Sums of squares for a spin-½ chain with XXZ, ZXX and XX terms

Each site n ∈ ℤ has a spin ½, with Pauli matrices Xₙ, Yₙ, Zₙ, and

H = Σₙ [−XₙXₙ₊₁Zₙ₊₂ − ZₙXₙ₊₁Xₙ₊₂ + 0.5 XₙXₙ₊₁].

Bound the ground-state energy per site, e, by writing H as a constant plus squares.

Bounds are rounded outwards (lower ones down, upper ones up), but values after ≈ are rounded to the nearest. Gaps come from the printed numbers.

Term by term, e ≥ −2.5. Anticommuting terms do better, with a term shared among its translates where that helps: (−0.5X₁X₂Z₃ − 0.5X₂X₃Z₄ + 0.5X₃X₄)² = 0.75 and (−(1/3)Z₁X₂X₃ − (1/3)Z₂X₃X₄ − (1/3)Z₃X₄X₅)² = 1/3, so e ≥ −√0.75 − √(1/3) ≥ −1.444.

A square A†A has a nonnegative mean, and a Pauli string's lies in [−1, 1]. Write ≃ for equality once summed over translates.
A = 7 + Z₃ + 3X₂X₃ − 2Z₁X₂X₃ − 4Z₂X₃X₄ − 3Z₃X₄X₅ has A†A = 88 − 12Z₁ + 14Z₃ + 42X₂X₃ − 6X₄X₅ − 28Z₁X₂X₃ − 56Z₂X₃X₄ − 42Z₃X₄X₅ ≃ 88 + 2Z₁ + 36X₁X₂ − 126Z₁X₂X₃.
B = 8 + Z₃ + 3X₃X₄ − 4X₁X₂Z₃ − 4X₂X₃Z₄ − 3X₃X₄Z₅ has B†B = 115 + 16Z₃ − 18Z₅ − 8X₁X₂ + 48X₃X₄ − 64X₁X₂Z₃ − 64X₂X₃Z₄ − 48X₃X₄Z₅ ≃ 115 − 2Z₁ + 40X₁X₂ − 176X₁X₂Z₃.
The summand of H is then ≃ (1/132) A†A + (1/176) B†B − 697/528 − (1/264) Z₁ − (1/22) Z₁X₂X₃, so e ≥ −697/528 − 1/264 − 1/22 = −241/176 ≈ −1.3693.

Matrix-product states of bond dimension χ give e ≤ −1.210 (χ = 2), −1.247 (χ = 4) and −1.248 (χ = 8 to 32). From its unrounded means, the best has ⟨A†A⟩ = 5.7 and ⟨B†B⟩ = 8.5. With their weights these contribute 0.043 + 0.048 = 0.091 to its excess of about 0.121 over −241/176, and the leftover strings the rest. The best product state found has −1.125, which puts the correlation energy at about 0.123. Gaps to −1.248 below are fractions of that.

A semidefinite program finds the best squares built from all strings, of limited length, in a window of sites, with leftover terms of H bounded by their size:

most factors | most sites spanned | window | strings | e ≥ | gap | time
1 | 1 | 4 | 13 | −2.5 | 10× | 0.02 s
1 | 1 | 12 | 37 | −2.5 | 10× | 0.03 s
2 | 2 | 4 | 40 | −1.503 | 207% | 0.03 s
2 | 2 | 10 | 112 | −1.490 | 197% | 0.1 s
2 | 3 | 6 | 100 | −1.364 | 94% | 0.1 s
3 | 3 | 4 | 112 | −1.50001 | 205% | 0.08 s
3 | 3 | 6 | 208 | −1.286 | 31% | 0.8 s
2 | 3 | 10 | 184 | −1.350 | 83% | 0.6 s
3 | 3 | 8 | 304 | −1.276 | 23% | 4 s
3 | 4 | 6 | 397 | −1.284 | 29% | 3 s

So −1.276 ≤ e ≤ −1.248. The lower bound comes from the row (3, 3, 8), by a separate certificate that is not printed.

uncertified mean | best row's optimum | trial state
XₙXₙ₊₁Zₙ₊₂ | 0.509 | 0.469
ZₙXₙ₊₁Xₙ₊₂ | 0.509 | 0.469
XₙXₙ₊₁ | −0.513 | −0.622
Zₙ | −0.371 | −0.437